Finite-size gap criteria for a 5-state chain with a matrix-product ground state

On an infinite chain with the states |0⟩, |1⟩, |2⟩, |3⟩, |4⟩, Ω has amplitudes ⋯A(s₁)A(s₂)⋯, where
A(0) = [[1,0,0], [0,1,0], [0,0,3]]
A(1) = [[0,2,0], [0,0,−1], [0,0,0]]
A(2) = [[0,0,1], [2,0,0], [0,1,0]]
A(3) = [[1,0,0], [0,−2,0], [0,0,−1]]
A(4) = [[0,0,1], [1,0,0], [0,2,0]]
In H = Σhᵢ, each h projects 2 adjacent sites on the kernel of their density matrix in Ω. Bound the bulk gap Δ.

All bounds are rounded outwards (lower ones down, upper ones up). The percentage width comes from the printed bounds, as does the percentage after “at least”, which is rounded down.

The entries of A(s₁)A(s₂) give the 2-site states that occur in Ω:
(1,1): |00⟩ + |03⟩ + 4|12⟩ + 2|14⟩ + |30⟩ + |33⟩
(1,2): 2|01⟩ + 2|10⟩ − 4|13⟩ + |22⟩ + 2|24⟩ + 2|31⟩ + |42⟩ + 2|44⟩
(1,3): |02⟩ + |04⟩ − 2|11⟩ + 3|20⟩ − |23⟩ + |32⟩ + |34⟩ + 3|40⟩ − |43⟩
(2,1): 2|02⟩ + |04⟩ + 2|20⟩ + 2|23⟩ − 4|32⟩ − 2|34⟩ + |40⟩ + |43⟩
(2,2): |00⟩ − 2|03⟩ − |12⟩ − 2|14⟩ + 4|21⟩ − 2|30⟩ + 4|33⟩ + 2|41⟩
(2,3): −|01⟩ − 3|10⟩ + |13⟩ + 2|22⟩ + 2|24⟩ + 2|31⟩ + |42⟩ + |44⟩
(3,1): 2|22⟩ + |24⟩ + 4|42⟩ + 2|44⟩
(3,2): 3|02⟩ + 6|04⟩ + |20⟩ − 2|23⟩ − |32⟩ − 2|34⟩ + 2|40⟩ − 4|43⟩
(3,3): 9|00⟩ − 3|03⟩ − |21⟩ − 3|30⟩ + |33⟩ − 2|41⟩
They span 9 of 25 dimensions. Products of length 2 span all 3×3 matrices and 3 sites have exactly 9 zero-energy states. So on any longer stretch those differ only by their end indices, and Ω is the infinite chain's only one. The range of h is the orthogonal complement, spanned by these vectors:
|03⟩ − |30⟩; |00⟩ + |03⟩ − |12⟩ + |14⟩ + 2|21⟩ + |30⟩ − |33⟩; |00⟩ + |03⟩ + |12⟩ − 3|14⟩ + |30⟩ − |33⟩ + |41⟩; |00⟩ + |03⟩ − |12⟩ − 2|21⟩ + |30⟩ + |33⟩ + 3|41⟩; |00⟩ + 3|03⟩ − |12⟩ − 2|14⟩ + 2|30⟩ + 2|33⟩ − 2|41⟩
|10⟩ + |13⟩ + |31⟩; |22⟩ − |31⟩ − |42⟩ + |44⟩; 2|01⟩ + |13⟩ + 2|24⟩ − |31⟩ − |44⟩; |01⟩ + 2|22⟩ − 2|24⟩ + |31⟩ − |44⟩; 2|01⟩ − |10⟩ + |13⟩ − 2|22⟩ + 2|44⟩
|04⟩ − |11⟩ + |23⟩ + |34⟩ − |40⟩; |02⟩ − |04⟩ + |23⟩ + |32⟩ − |34⟩ − |43⟩; |02⟩ + |04⟩ + |11⟩ + |23⟩ + |32⟩ + |34⟩ + |43⟩; 2|02⟩ − |23⟩ + |34⟩ − |40⟩ + |43⟩; |11⟩ + |20⟩ − |32⟩ + 2|34⟩ − |40⟩ − |43⟩; |02⟩ + |11⟩ + 2|20⟩ + |32⟩ − 2|40⟩

H² is H plus anticommutators, and only those of overlapping terms can be negative. Projectors obey {h₁,h₂} ≥ −c(h₁ + h₂), where c² is the largest eigenvalue x < 1 of h₁h₂. Its distinct blocks with such an x above 0:
On the 41 states connected to |000⟩ h₁ and h₂ have ranks 26 and 26; x = 0.8553
On the 42 states connected to |001⟩ h₁ and h₂ have ranks 27 and 27; x = 0.8874
On the 42 states connected to |002⟩ h₁ and h₂ have ranks 27 and 27; x = 0.8327
So c ≤ 0.943: H² ≥ (1 − 2c)H has coefficient −0.886 and fails.

Finite-size criteria. Let εₘ be the least nonzero level of m consecutive terms. Here ε₃ ≥ 0.0617, so for weights wⱼ the translates of (Σwⱼhⱼ)² sum to at least ε₃(Σwⱼ)²H/3, by Cauchy–Schwarz. That sum counts the products of terms n apart with weight qₙ = Σwⱼwⱼ₊ₙ. Compared with q₁H², it lacks only products of commuting terms, which are ≥ 0, and h² = h bounds its excess.
Knabe's flat weights: w = (1, 1, 1), q = (3, 2, 1), so 2H² + H ≥ (3²/3)·0.0617H, which is empty unless ε₃ > 1/3.
Gosset and Mozgunov's j(m + 1 − j): w = (3, 4, 3), q = (34, 24, 9), so 24H² + 10H ≥ (10²/3)·0.0617H, which is empty unless ε₃ > 3/10.

The transfer map E(X) = ΣA(s)XA(s)ᵀ is [[2,4,2], [5,5,1], [0,5,10]] on X₁₁,X₂₂,X₃₃ and [[−1,−2,3], [4,5,0], [0,3,2]] on X₁₂,X₂₃,X₃₁ (likewise transposed). From (x − 12)(x² − 5x − 5)(x³ − 6x² + 11x − 42)² = 0 its top eigenvalue is λ = 12, with left eigenvector L = diag(1, 2, 2) and right R = diag(9, 10, 25). The next in modulus is 5.85, so the correlation length is 1.39.

One site has density matrix [[479,0,0,−181,0], [0,90,0,0,0], [0,0,117,0,101], [−181,0,0,139,0], [0,0,101,0,123]]/948. A single mode Σₓe^(ikx)(Oₓ − ⟨O⟩)Ω is orthogonal to Ω, so Δ is at most its energy f/S, where f and S are the Fourier sums over all x of ⟨O₀†HOₓ⟩ and of the connected Cₓ = ⟨O₀†Oₓ⟩. Cₓ and S come from unrounded values. The 9 best distinct bounds from the |s⟩⟨t|, with k the best multiple of π/2 or π/3 for each O:
O | ⟨O⟩ | C₀, C₁, C₂ | f | k | S | Δ ≤
|0⟩⟨0| | 479/948 | 0.250, 0.103, 0.0564 | 0.200 + 0.00551 cos k | 0 | 0.675 | 0.305
|0⟩⟨1| | 0 | 15/158, 95/5688, 0.00623 | 0.07300 − 0.009312 cos k | 0 | 0.1444 | 0.442
|0⟩⟨2| | 0 | 39/316, 23/1264, 0.0122 | 0.11248 − 0.0061973 cos k | 0 | 0.20403 | 0.521
|0⟩⟨3| | −181/948 | 0.110, 0.0109, 0.00316 | 0.1172 − 0.01318 cos k | 0 | 0.1449 | 0.718
|0⟩⟨4| | 0 | 41/316, 37/1264, 0.0161 | 0.1008 − 0.01916 cos k | 0 | 0.2593 | 0.315
|1⟩⟨0| | 0 | 479/948, 95/5688, 0.00623 | 0.569 − 0.225 cos k | 0 | 0.555 | 0.620
|1⟩⟨1| | 15/158 | 0.0859, −0.000223, 0.00234 | 0.0871 − 0.0119 cos k | 0 | 0.0940 | 0.800
|1⟩⟨3| | 0 | 139/948, 5/2844, −5/4266 | 0.1540 − 0.02899 cos k | 0 | 0.1476 | 0.847
|4⟩⟨0| | 0 | 479/948, 37/1264, 0.0161 | 0.540 − 0.0896 cos k | 0 | 0.635 | 0.710
Optimizing a plane wave of one tensor B that replaces the A's on 1, 2, 3 sites (36, 180, 900 parameters, 4 s) gives Δ ≤ 0.0705, 0.0544, 0.0529 at k = 0.

The lower bounds from each length follow, but no length makes a finite-size criterion positive. A semidefinite program also finds a γ for which H² − γH splits into positive m-term pieces and positive distant products, so Δ ≥ γ.
m | largest matrix | εₘ ≥ | unknowns in the program | γ | seconds
2 | 42 | 0.0579 | 51 | fails (≈ −0.58) | 0.06
3 | 209 | 0.0617 | 2301 | 0.0111 | 4

So 0.0111 ≤ Δ ≤ 0.0529, a width of 79% of the upper bound. The level ε₃ exceeds Δ by at least 16%.